The fourth gap of the optical superlattice 5 cos 2x + 6 cos 10x

An atom on the infinite line has H = −d²/dx² + V with V = 5 cos 2x + 6 cos 10x, of period π, in recoil units. Bound the gap between bands 4 and 5.

Bounds are rounded outwards (lower ones down, upper ones up). Percentages, and bounds on the gap for this V, come from the printed numbers.

V is even, so by Floquet theory gap n lies between the levels aₙ and bₙ that grow out of cos nx and sin nx. Here they are a₄ and b₄, of period π. Adding the amplitudes gives V ≥ v = −11.

a₄ is the third level among 1, cos 2x, cos 4x, …, where
V × 1 = 5 cos 2x + 6 cos 10x
V cos 2x = 2.5 + 2.5 cos 4x + 3 cos 8x + 3 cos 12x
V cos 4x = 2.5 cos 2x + 5.5 cos 6x + 3 cos 14x
V cos 6x = 5.5 cos 4x + 2.5 cos 8x + 3 cos 16x
Twice the mean of f(H − E)g, for f and g up to cos 6x, is the matrix

  [−2E, 5, 0, 0]
  [5, 4 − E, 2.5, 0]
  [0, 2.5, 16 − E, 5.5]
  [0, 0, 5.5, 36 − E]

At E = 15.16 its pivots in Gaussian elimination (exact in sign) are −30.3, −10.3, 1.44 and −0.0984. As three are negative, min–max gives a₄ < 15.16. On the omitted waves H − E ≥ q² + v − E, where q ≥ 8 is the wave number. So the Schur complement is at least the matrix minus Σ uuᵀ/(q² + v − E), with u each wave's column of couplings. For the lower bound take E = 15.1:

omitted | u | denominator
cos 8x | (0, 3, 0, 2.5) | 64 − 11 − 15.1 = 37.9
cos 10x | (6, 0, 0, 0) | 100 − 11 − 15.1 = 73.9
cos 12x | (0, 3, 0, 0) | 144 − 11 − 15.1 = 117.9
cos 14x | (0, 0, 3, 0) | 196 − 11 − 15.1 = 169.9
cos 16x | (0, 0, 0, 3) | 256 − 11 − 15.1 = 229.9

The entries that change are
(1, 1): −30.2 − 36/73.9 ≈ −30.68714479
(2, 2): −11.1 − 9/37.9 − 9/117.9 ≈ −11.41380290
(2, 4): 0 − 7.5/37.9 ≈ −0.19788918
(3, 3): 0.9 − 9/169.9 ≈ 0.84702766
(4, 4): 20.9 − 6.25/37.9 − 9/229.9 ≈ 20.69594489

The pivots become −30.7, −10.6, 1.44 and 0.000279. As only two are negative, a₄ ≥ 15.1.

b₄ is the second level among sin 2x, sin 4x, sin 6x, …, where
V sin 2x = 2.5 sin 4x − 3 sin 8x + 3 sin 12x
V sin 4x = 2.5 sin 2x − 0.5 sin 6x + 3 sin 14x
V sin 6x = −0.5 sin 4x + 2.5 sin 8x + 3 sin 16x
V sin 8x = −3 sin 2x + 2.5 sin 6x + 2.5 sin 10x + 3 sin 18x
Up to sin 8x the matrix is

  [4 − E, 2.5, 0, −3]
  [2.5, 16 − E, −0.5, 0]
  [0, −0.5, 36 − E, 2.5]
  [−3, 0, 2.5, 64 − E]

At E = 16.49 its pivots are −12.5, 0.0104, −4.53 and 167. As two are negative, b₄ < 16.49. For the lower bound take E = 16.42:

omitted | u | denominator
sin 10x | (0, 0, 0, 2.5) | 100 − 11 − 16.42 = 72.58
sin 12x | (3, 0, 0, 0) | 144 − 11 − 16.42 = 116.58
sin 14x | (0, 3, 0, 0) | 196 − 11 − 16.42 = 168.58
sin 16x | (0, 0, 3, 0) | 256 − 11 − 16.42 = 228.58
sin 18x | (0, 0, 0, 3) | 324 − 11 − 16.42 = 296.58

The entries that change are
(1, 1): −12.42 − 9/116.58 ≈ −12.4972
(2, 2): −0.42 − 9/168.58 ≈ −0.4734
(3, 3): 19.58 − 9/228.58 ≈ 19.5406
(4, 4): 47.58 − 6.25/72.58 − 9/296.58 ≈ 47.4635

The pivots become −12.5, 0.0267, 10.2 and 27.2. As only one is negative, b₄ ≥ 16.42.

So 1.26 ≤ b₄ − a₄ ≤ 1.39. With other numbers of waves in each sector:

waves | a₄ | b₄ | uncertainty/gap | time
3 | [13.8, 16.6] | [16.425, 16.488] | 216% | 2 ms
4 | [15.100, 15.154] | [16.427, 16.482] | 8.2% | 2 ms
5 | [15.100, 15.154] | [16.427, 16.482] | 8.2% | 2 ms
6 | [15.100, 15.154] | [16.428, 16.480] | 8.0% | 3 ms
7 | [15.100, 15.150] | [16.431393, 16.431407] | 3.8% | 2 ms
8 | [15.1035, 15.1062] | [16.4313939, 16.4314023] | 0.20% | 2 ms
9 | [15.1036422, 15.1036471] | [16.4313940, 16.4313988] | 0.00073% | 3 ms

The gap therefore lies in [1.3277469, 1.3277566]. Against b₄ ≈ 16.43139, the upper bound from four waves, 16.48191, is 0.05052 too high and the lower one, 16.42762, is 0.00377 too low. Using the smallest denominator throughout would leave it 0.07340 too low. Aronszajn's projection of V − v on the same waves leaves it 0.00352 too low.

Perturbatively, a₄ − b₄ is about twice the amplitude for scattering from wave number −4 to 4. Keeping only forward steps:
−4 → −2 → 0 → 2 → 4: 2.5×2.5×2.5×2.5/(12×16×12) ≈ 0.01695
Twice that is about 0.0339, with the wrong sign.

Changing one amplitude:

amplitude of cos 10x | a₄ − b₄
−6 | [1.39, 1.40]
0 | [0.0324, 0.0325]
3 | [−0.670, −0.669]
6 | [−1.33, −1.32]
12 | [−2.40, −2.39]
18 | [−3.10, −3.09]

The change of sign proves that gap 4 closes for some amplitude between 0 and 3.